The equation of state of the ionic t–V model on the chain of linked triangles

Spinless fermions move on an infinite one-dimensional lattice with sites A, B and C in each cell. Each cell's bonds, with the far end's cell offset in brackets, are of three types:
  α (in triangles): A–B, B–C
  β (in triangles): A–C
  γ (links): C–A(1)
Coordination numbers are 3 for A and C, and 2 for B.

  H = Σ_bonds [−t T_ij + V n_i n_j] + Σ_sites ε n_i,

with T_ij = c†_i c_j + h.c. and n_i = c†_i c_i. Here t = 1 and V = 2; ε = −1 on A and C; ε = 1 on B. Let e(n) be the ground-state energy per site at n fermions per site. What do bounds on it prove about the chemical potential, the charge gap at n = 2/3 and phase separation?

Bounds are rounded outwards (lower ones down, upper ones up), the lines' intercepts down, trial values Φ up and the exact e(1) in the safe direction. Percentages come from the printed numbers.

Lower bounds come from Anderson's argument. In a symmetry-averaged state equivalent terms have equal means, so one cell of H − μ Σ n_i has the same mean as any cluster operator h with the same total coefficient for each type of term. That mean is at least the lowest level of h over all particle numbers. The equivalent sites are A ~ C. The coefficients are optimized on the sites A0 B0 C0 A1 B1 C1, and then on A0 B0 C0 A1 B1 C1 A2 B2 C2 A3 B3 C3 A4, in 3 s a point. Sites are named by position, so B1 is site B of cell 1. Upper bounds are from matrix-product states of bond dimension up to 56. The gap between the two is given relative to the energy that the upper bound gains over uncorrelated sites, filled at random so as to minimize just the on-site terms.

At n = 2/3, with sites numbered from 1 as listed, the coefficients on six sites, at μ = 4.89, round to
  h = −0.79(T_12 + T_56)/2 − 1.21(T_23 + T_45)/2 − (T_13 + T_46)/2 − T_34 + 0.42(n_1 n_2 + n_5 n_6)/2 + 3.58(n_2 n_3 + n_4 n_5)/2 + 2(n_1 n_3 + n_4 n_6)/2 + 2 n_3 n_4 − 2.1(n_1 + n_6)/2 − 9.68(n_3 + n_4)/2 − 3.89(n_2 + n_5)/2.
With 0, 1, 2, … fermions the lowest levels are about 0.00, −5.99, −8.67, −9.06, −9.147, −9.00, −7.67. The proved minimum gives e ≥ [−9.1469 + 4.89 × 2]/3 ≥ 0.2110.

The table's other lower bounds, including all those on 13 sites, come from separate certificates that are not shown. Unless stated otherwise, what follows uses the better lower bound in each row. Each certificate holds at every density, as a line of slope μ below e(n).
n | lower bound, 6 sites | lower bound, 13 sites | upper bound | uncorrelated sites | gap | the better bound's line
1/9 | −0.3834 | −0.3751 | −0.3715 | −0.0741 | 1.2% | −0.0241 − 3.159n
1/6 | −0.5750 | −0.5396 | −0.5328 | −0.0833 | 1.5% | −0.101 − 2.632n
1/3 | −0.8412 | −0.7971 | −0.7953 | 0 | 0.23% | −0.8985 + 0.304n
4/9 | −0.6351 | −0.6087 | −0.5979 | 0.1481 | 1.4% | −1.707 + 2.471n
1/2 | −0.4800 | −0.4459 | −0.4374 | 0.2500 | 1.2% | −2.0754 + 3.259n
2/3 | 0.2110 | 0.2385 | 0.2429 | 0.6667 | 1.0% | −3.0955 + 5.001n
7/9 | 0.8225 | 0.8494 | 0.8558 | 1.2222 | 1.7% | −3.8018 + 5.98n
5/6 | 1.1666 | 1.1931 | 1.1979 | 1.5000 | 1.6% | −4.1336 + 6.392n
8/9 | 1.5555 | 1.5615 | 1.5641 | 1.7778 | 1.2% | −4.4688 + 6.784n
Exactly, e(0) = 0 and e(1) = 7/3.

Since e is convex, its slopes on either side of n lie between those of any chords to a lower and a higher density. The best chords give:
  n = 1/9: μ ≥ (−0.3751 − 0)/(1/9) ≥ −3.38 and μ ≤ (−0.5328 + 0.3751)/(1/18) ≤ −2.83
  n = 1/6: μ ≥ (−0.5396 + 0.3715)/(1/18) ≥ −3.03 and μ ≤ (−0.7953 + 0.5396)/(1/6) ≤ −1.53
  n = 1/3: μ ≥ (−0.7971 + 0.5328)/(1/6) ≥ −1.59 and μ ≤ (−0.5979 + 0.7971)/(1/9) ≤ 1.80
  n = 4/9: μ ≥ (−0.6087 + 0.7953)/(1/9) ≥ 1.67 and μ ≤ (−0.4374 + 0.6087)/(1/18) ≤ 3.09
  n = 1/2: μ ≥ (−0.4459 + 0.5979)/(1/18) ≥ 2.73 and μ ≤ (0.2429 + 0.4459)/(1/6) ≤ 4.14
  n = 2/3: μ ≥ (0.2385 + 0.4374)/(1/6) ≥ 4.05 and μ ≤ (0.8558 − 0.2385)/(1/9) ≤ 5.56
  n = 7/9: μ ≥ (0.8494 − 0.2429)/(1/9) ≥ 5.45 and μ ≤ (1.1979 − 0.8494)/(1/18) ≤ 6.28
  n = 5/6: μ ≥ (1.1931 − 0.8558)/(1/18) ≥ 6.07 and μ ≤ (1.5641 − 1.1931)/(1/18) ≤ 6.68
  n = 8/9: μ ≥ (1.5615 − 1.1979)/(1/18) ≥ 6.54 and μ ≤ (2.3334 − 1.5615)/(1/9) ≤ 6.95
The charge gap at n = 2/3, the jump of the slope, is at most 5.56 − 4.05 = 1.51. Chords cannot show that it is positive.

If two densities coexist, e is linear between them. That rules out these pairs, and any that enclose them:
  0 and 1/6: mixed with weights 1/3 and 2/3, they have energy at least −0.3598, but e(1/9) ≤ −0.3715;
  1/9 and 1/3: mixed with weights 3/4 and 1/4, they have energy at least −0.4806, but e(1/6) ≤ −0.5328;
  1/6 and 4/9: mixed with weights 2/5 and 3/5, they have energy at least −0.5811, but e(1/3) ≤ −0.7953;
  1/3 and 1/2: mixed with weights 1/3 and 2/3, they have energy at least −0.5630, but e(4/9) ≤ −0.5979;
  4/9 and 2/3: mixed with weights 3/4 and 1/4, they have energy at least −0.3969, but e(1/2) ≤ −0.4374;
  1/2 and 7/9: mixed with weights 2/5 and 3/5, they have energy at least 0.3312, but e(2/3) ≤ 0.2429;
  2/3 and 5/6: mixed with weights 1/3 and 2/3, they have energy at least 0.8749, but e(7/9) ≤ 0.8558;
  7/9 and 8/9: mixed with weights 1/2 and 1/2, they have energy at least 1.2054, but e(5/6) ≤ 1.1979;
  5/6 and 1: mixed with weights 2/3 and 1/3, they have energy at least 1.5731, but e(8/9) ≤ 1.5641.

At a given μ the density minimizes e − μn. A line a + sn and a trial value Φ of e − μn then require a + (s − μ)n ≤ Φ.
  At μ = −1 the state with n = 1/3 reaches −0.4619, so n ≥ (−0.4619 + 0.1010)/(−2.632 + 1) ≥ 0.22 and n ≤ (−0.4619 + 0.8985)/(0.304 + 1) ≤ 0.34.
  At μ = 1 the state with n = 1/3 reaches −1.1286, so n ≥ (−1.1286 + 0.8985)/(0.304 − 1) ≥ 0.33 and n ≤ (−1.1286 + 1.7070)/(2.471 − 1) ≤ 0.40.
  At μ = 3 the state with n = 1/2 reaches −1.9374, so n ≥ (−1.9374 + 1.7070)/(2.471 − 3) ≥ 0.43 and n ≤ (−1.9374 + 2.0754)/(3.259 − 3) ≤ 0.54.
  At μ = 5 the state with n = 2/3 reaches −3.0904, so n ≥ (−3.0904 + 2.0754)/(3.259 − 5) ≥ 0.58 and n ≤ (−3.0904 + 3.8018)/(5.98 − 5) ≤ 0.73.